An electron in a hard sphere with a cubic field

In atomic units and without spin, H = ½p² + 20(x⁴ + y⁴ + z⁴ − 3x²y² − 3y²z² − 3z²x²) in the continuum ball r < 1, with ψ = 0 at its wall. Enclose E, the lowest level with L_z ≡ 2 mod 4, even parity in y and even parity in z. Levels are counted within that sector.

Bounds are rounded outwards (lower ones and floors down, upper ones up). Gaps come from the printed numbers.

Split off U = 20(x⁴ + y⁴ + z⁴ − 3x²y² − 3y²z² − 3z²x²), which is at least −40/3 in the ball. The rest separates, and local energies bound its first levels:
level | orbital (m) | at least | with U = −40/3
1 | 3d (2) | 16.60 | 3.26
2 | 5g (2) | 33.47 | 20.13
3 | 4d (2) | 41.35 | 28.01
4 | 7i (2) | 55.25 | 41.91

Try f = r²(1 − r)Y(2, 2), where Y(ℓ, m) are normalized spherical harmonics with Condon–Shortley signs, taken real and going as cos mφ.
  (x⁴ + y⁴ + z⁴ − 3x²y² − 3y²z² − 3z²x²)Y(2, 2) = r⁴[(2/7)Y(2, 2) − (40√3/231)Y(4, 2) + (5√10010/2002)Y(6, 6) + (0.16847)Y(6, 2)], and ⟨r⁴⟩ = 42/143.
With ⟨½p²⟩ = 18, E ≤ 18 + 240/143 ≤ 19.68, and the variance is 157.9. Temple's bound E ≥ ⟨H⟩ − variance/(ρ − ⟨H⟩) needs a floor ρ under level 2 but above ⟨H⟩, and 20.13 is one.

To raise it, replace U by sU − (40/3)(1 − s), so that every level rises with s. A floor ρ for one level then stays valid at larger s. There, each negative root of (H − ρ)v = μ(H − ρ)²v in a basis gives a floor ρ + 1/μ for one of the levels below (Lehmann). With 100 polynomials, and each s chosen beforehand from their Ritz values:
s | floor used | new floors, from level 1 | seconds, given the matrices
0.9 | 41.91 for level 4 | 16.23, 32.22, 41.03 | 0.006
1 | 41.03 for level 3 | 17.65, 33.55 | 0.005
With ρ = 33.55 as the floor for level 2, the single function f gives E ≥ 19.678 − 157.9/13.87 ≥ 8. Two orthogonal functions, each normalized, do better:
function | row of H | row of H² | coefficient
r²(1 − r)Y(2, 2) | 19.6783, 7.5549 | 545.111, 922.380 | 30
r²(1 − r)(r − 7/10)Y(2, 2) | 7.5549, 49.8231 | 922.380, 4240.098 | −7
That mixture has ⟨H⟩ ≈ 16978.7439/949 ≈ 17.8912, ⟨H²⟩ ≈ 310965.102/949 ≈ 327.677 and variance 7.58, so 17.40 ≤ E ≤ 17.90.

Lehmann's lower bound is Temple's for the best mixture. Here it and Ritz's upper bound use polynomials in r, x, y and z that vanish at the wall, and Δ ≈ 15.9 is the distance to level 2.
degree | functions | Lehmann from 20.13 | Lehmann from 33.55 | Ritz | gap/Δ | seconds, given the matrices
3 | 1 | −330 | 8 | 20 | 0.75 | 0.004
4 | 2 | 14.5 | 17.40 | 17.90 | 0.031 | 0.004
5 | 4 | 15.0 | 17.42 | 17.76 | 0.021 | 0.005
6 | 6 | 16.7 | 17.56 | 17.72 | 0.010 | 0.004
7 | 10 | 17.02 | 17.585 | 17.668 | 0.0052 | 0.005
9 | 20 | 17.631 | 17.6499 | 17.6514 | 9.4e-5 | 0.005
11 | 35 | 17.6487 | 17.65073 | 17.65107 | 2.1e-5 | 0.005
13 | 56 | 17.651001 | 17.6510312 | 17.6510363 | 3.2e-7 | 0.006

The best function has ⟨x⁴ + y⁴ + z⁴ − 3x²y² − 3y²z² − 3z²x²⟩ ≈ 0.0409 (f has 0.0839), and its largest weights are 0.9901 on Y(2, 2), 0.0084 on Y(4, 2), 0.0010 on Y(6, 6), 4.6e-4 on Y(6, 2) and 6.7e-6 on Y(8, 6) (uncertified).

Scaling the applied field:
factor | steps in s | level 2's floor before | after | lower | upper
0.1 | 0 | 32.13 | 32.13 | 16.7341 | 16.7342
0.3 | 1 | 29.47 | 33.52 | 16.9701 | 16.9703
0.7 | 1 | 24.13 | 33.55 | 17.3860 | 17.3861
1 | 2 | 20.13 | 33.55 | 17.6510 | 17.6511
1.3 | 2 | 16.13 | 33.53 | 17.8778 | 17.8779